Lowest level of a decomino with attractive walls

A · · · · ·
B C D E F ·
G H · · I J

In the union of these 10 unit squares, a particle has the energy ∫|∇ψ|² + ∮αψ², so that ∂ψ/∂n + αψ = 0 on the boundary. Here α = −1 on every wall. Bound the lowest eigenvalue λ, in the continuum. Where is the coarse lower bound's slack?

Bounds are rounded outwards (lower ones down, upper ones up). Gaps come from the printed bounds.

A constant ψ gives λ ≤ (−1×20)/10 = −2. Along a straight run of squares, the energy per unit probability is at least the lowest level of an interval with the same length and end coefficients.

direction | runs | length | α at the ends | level ≥
along x | A | 1 | −1, −1 | −2.383
along x | BCDEF | 5 | −1, −1 | −1.026
along x | GH, IJ | 2 | −1, −1 | −1.440
along y | ABG | 3 | −1, −1 | −1.170
along y | CH, FI | 2 | −1, −1 | −1.440
along y | D, E, J | 1 | −1, −1 | −2.383

No square's two runs are cheaper than J's, so slicing gives λ ≥ −3.823.

From above, try a piecewise bilinear ψ with these corner values:

 0  0  ·  ·  ·  ·  ·
 0  0  0  1  2  5  ·
 0  0  0  1  2  5 17
 0  0  0  ·  9  7 17

Summed over A to J, ∫|∇ψ|² = (0 + 0 + 0 + 6 + 6 + 54 + 0 + 0 + 148 + 736)/6 = 475/3 and ∫ψ² = (0 + 0 + 0 + 12 + 84 + 468 + 0 + 0 + 1258 + 5128)/36 = 3475/18. The integral of ψ² is 2149/3 where α = −1. So λ ≤ −10044/3475 ≤ −2.890.

Hersch's method gives each shared edge its own number p, and adds p∫ψ² over that edge to the energy on one side and −p∫ψ² on the other, which changes nothing in total. Each square then separates into intervals with these Robin coefficients at their ends (α at walls), and λ is at least the lowest square's level. The table gives each interval's two coefficients and its ground state, with rounded constants and coordinates measured within the square, and adds up the exact levels, each rounded down.

square | x ends: ground state | y ends: ground state | level ≥
A | (−1, −1): cosh(1.54x − 0.77) | (1, −1): exp(y) | −2.383 − 1.000 = −3.383
B | (−1, −0.7): cosh(1.42(1−x) − 0.54) | (0.3, −1): cosh(1.13y + 0.27) | −2.012 − 1.275 = −3.287
C | (0.7, −1.4): cosh(1.45x + 0.52) | (0.8, −1): cosh(1.03y + 1.0) | −2.116 − 1.067 = −3.183
D | (1.4, −1): sinh(0.942x + 0.82) | (−1, −1): cosh(1.54y − 0.77) | −0.889 − 2.383 = −3.272
E | (1, −1): exp(x) | (−1, −1): cosh(1.54y − 0.77) | −1.000 − 2.383 = −3.383
F | (1, −1): exp(x) | (−1, −1): cosh(1.54y − 0.77) | −1.000 − 2.383 = −3.383
G | (−1, −0.4): cosh(1.31(1−x) − 0.31) | (−1, −0.3): cosh(1.28(1−y) − 0.24) | −1.726 − 1.646 = −3.372
H | (0.4, −1): cosh(1.11x + 0.38) | (−1, −0.8): cosh(1.46(1−y) − 0.62) | −1.228 − 2.125 = −3.353
I | (−1, −1): cosh(1.54x − 0.77) | (−1, 1): exp(−y) | −2.383 − 1.000 = −3.383
J | (1, −1): exp(x) | (−1, −1): cosh(1.54y − 0.77) | −1.000 − 2.383 = −3.383

Hence λ ≥ −3.383, set by A, E, F, I and J. Subdividing tightens this. Each row below uses the optimal p on its grid for the lower bound, and Rayleigh–Ritz with piecewise biquadratic functions for the upper one. Graded parts grow as 1:3:5:… from both ends.

parts per side | numbers p | functions | lower | upper | gap/(−upper) | time
1 | 10 | 61 | −3.383 | −3.333 | 1.5% | 6 ms
2 equal | 60 | 201 | −3.358 | −3.339 | 0.57% | 20 ms
4 graded | 280 | 721 | −3.3476 | −3.3423 | 0.16% | 40 ms
8 graded | 1200 | 2721 | −3.3441 | −3.3427 | 0.042% | 0.1 s
16 graded | 4960 | 10561 | −3.34315 | −3.34279 | 0.011% | 0.5 s

With undivided squares, the best p makes all 10 levels equal, and their Lagrange multipliers act as probabilities. On the best trial state the 10 inequalities have a total slack of −3.34279 − (−3.383) ≈ 0.040. The shares, uncertified, are:

square | multiplier | trial probability | slack
J | 78.2% | 78.3% | 37.9%
I | 17.4% | 15.8% | 53.4%
F | 3.8% | 4.9% | 7.8%
E | 0.5% | 0.8% | 0.8%
the other six together | 0.1% | 0.2% | 0.1%